Magnetization steps of spins 3/2 on a sawtooth ring of 4 triangles

All 8 sites have spin s = 3/2. H = Σ J Sᵢ·Sⱼ over 12 bonds:
J = 2 on 1–2, 1–8, 2–3, 3–4, 4–5, 5–6, 6–7, 7–8
J = 1 on 1–3, 1–7, 3–5, 5–7
Bound the lowest energy E(S) of each total spin. With M the total Sᶻ, which M are provably the ground state's in H − hM?

Bounds on E(S) are rounded outwards (lower ones down, upper ones up). Gaps, steps and percentages come from the printed numbers.

The polarized state has E(12) = 8×4.5 + 4×2.25 = 45. A magnon Σ uᵢS⁻ᵢ lowers this by ε if εuᵢ = Σⱼ J sⱼ(uᵢ − uⱼ). Here Σⱼ J sⱼ is 9 on {1,3,5,7} and 6 on {2,4,6,8}, which leads to ε(ε − 3)²(ε − 6)(ε − 12)⁴ = 0. The largest ε is 12 (4-fold). With each spin split into 2s spins 1/2, magnons are bosons whose hard cores and SᶻSᶻ repulsion (J > 0) only raise the energy, so E(12 − k) ≥ 45 − 12k, and ε is the saturation field. A mode with this ε has u = 2 on {1} and −1 on {2,8}, and 0 elsewhere. Another lives on {4,5,6}. No bond joins these sets, so the bound is attained for k ≤ 2, and M jumps by at least 2 at h = 12.

For S = 10, split H − 13.5M into solvable pieces, whose minima add up to a lower bound. S(A) sums the spins on the sites A, and a ⊗ b → c gives the sizes of two spins and of their sum. M′ is a piece's own M:
  S₁·S(2,8) − 4.5M′ is least at 3/2 ⊗ 3 → 7/2: 0 − 4.5×(7/2) = −15.75; likewise S₃·S(2,4), S₅·S(4,6) and S₇·S(6,8)
  0.5 S(1,2,3)² − 4.5M′ is least at spin 7/2: 0.5×15.75 − 4.5×(7/2) = −7.875; likewise S(1,7,8)², S(3,4,5)² and S(5,6,7)²
Bonds in several pieces get their full J: 2×1 = 2 on 1–2 (and bonds equivalent by symmetry). The pieces' fields total 3×4.5 = 13.5 on every site. Subtract the squares' s(s+1) terms, 22.5. The sum is −4×15.75 − 4×7.875 − 22.5 = −117, so at M = S, E(S) ≥ −117 + 13.5S.

A moment bound minimizes ⟨H⟩ requiring only ⟨O†O⟩ ≥ 0 for spin polynomials O of a given degree (at degree 3, scalars and vectors on connected sites), and that S² acts as S(S+1) in the moments used. From degree 2 it also uses two facts about a sector's lowest state: ⟨[H, Sᵢ·Sⱼ×Sₖ]⟩ = 0, and ⟨[O, [H, O]]⟩ ≥ 0 for O = Σ c Sᵢ·Sⱼ. At S = 10 the sizes are 6 (<0.1 s), 71 (<0.1 s) and 309 (0.2 s) moments. Certified bounds on E(S), with the pieces retuned for each S:
S | multiplets | magnons ≥ | pieces ≥ | degree 1 ≥ | degree 2 ≥ | degree 3 ≥ | trial ≤
11 | 7 | 33.000 | 31.500 | 20.999 | 32.277 | 32.764 | 33.000
10 | 28 | 21.000 | 18.000 | 9.999 | 20.565 | 20.915 | 21.000
9 | 84 | 9.000 | 5.500 | −0.001 | 9.868 | 10.287 | 10.594
8 | 202 | −3.000 | −5.000 | −9.001 | 0.191 | 0.680 | 0.954
7 | 406 | −15.000 | −15.358 | −17.001 | −8.461 | −7.920 | −7.532
6 | 700 | −27.000 | −24.000 | −24.001 | −16.078 | −15.506 | −15.099
5 | 1044 | −39.000 | −31.500 | −30.001 | −22.646 | −22.064 | −21.632
4 | 1351 | −51.000 | −38.200 | −35.001 | −28.146 | −27.578 | −27.193
3 | 1505 | −63.000 | −43.500 | −39.001 | −32.552 | −32.034 | −31.707
2 | 1400 | −75.000 | −45.000 | −42.001 | −35.832 | −35.394 | −35.100
1 | 1000 | −87.000 | −45.000 | −44.001 | −37.977 | −37.622 | −37.469
0 | 364 | −99.000 | −45.000 | −45.001 | −38.965 | −38.701 | −38.578

Relative to the spectrum's width, about 45 + 38.578 = 83.578, the worst gaps to the trial energies are 72% for magnons (at S = 0), 14% for pieces (at S = 3), 14% for degree 1 (at S = 11), 1.2% for degree 2 (at S = 5) and 0.52% for degree 3 (at S = 5).

M = S is lowest wherever its trial energy − hS is below the lower bound − hS′ of every other spin S′. That proves these steps below saturation:
  M = 0 between h = 0 and −37.622 + 38.578 = 0.956
  M = 1 between h = −37.469 + 38.701 = 1.232 and −35.394 + 37.469 = 2.075
  M = 2 between h = −35.1 + 37.622 = 2.522 and −32.034 + 35.1 = 3.066
  M = 3 between h = −31.707 + 35.394 = 3.687 and −27.578 + 31.707 = 4.129
  M = 4 between h = −27.193 + 32.034 = 4.841 and −22.064 + 27.193 = 5.129
  M = 5 between h = −21.632 + 27.578 = 5.946 and −15.506 + 21.632 = 6.126
  M = 6 between h = −15.099 + 22.064 = 6.965 and −7.92 + 15.099 = 7.179
  M = 7 between h = −7.532 + 15.506 = 7.974 and 0.68 + 7.532 = 8.212
  M = 8 between h = 0.954 + 7.92 = 8.874 and 10.287 − 0.954 = 9.333
  M = 9 between h = 10.594 − 0.68 = 9.914 and 21 − 10.594 = 10.406
  M = 10 between h = 21 − 10.287 = 10.713 and 33 − 21 = 12
The widest of these, at 5/6 of the full M, spans 11% of the saturation field.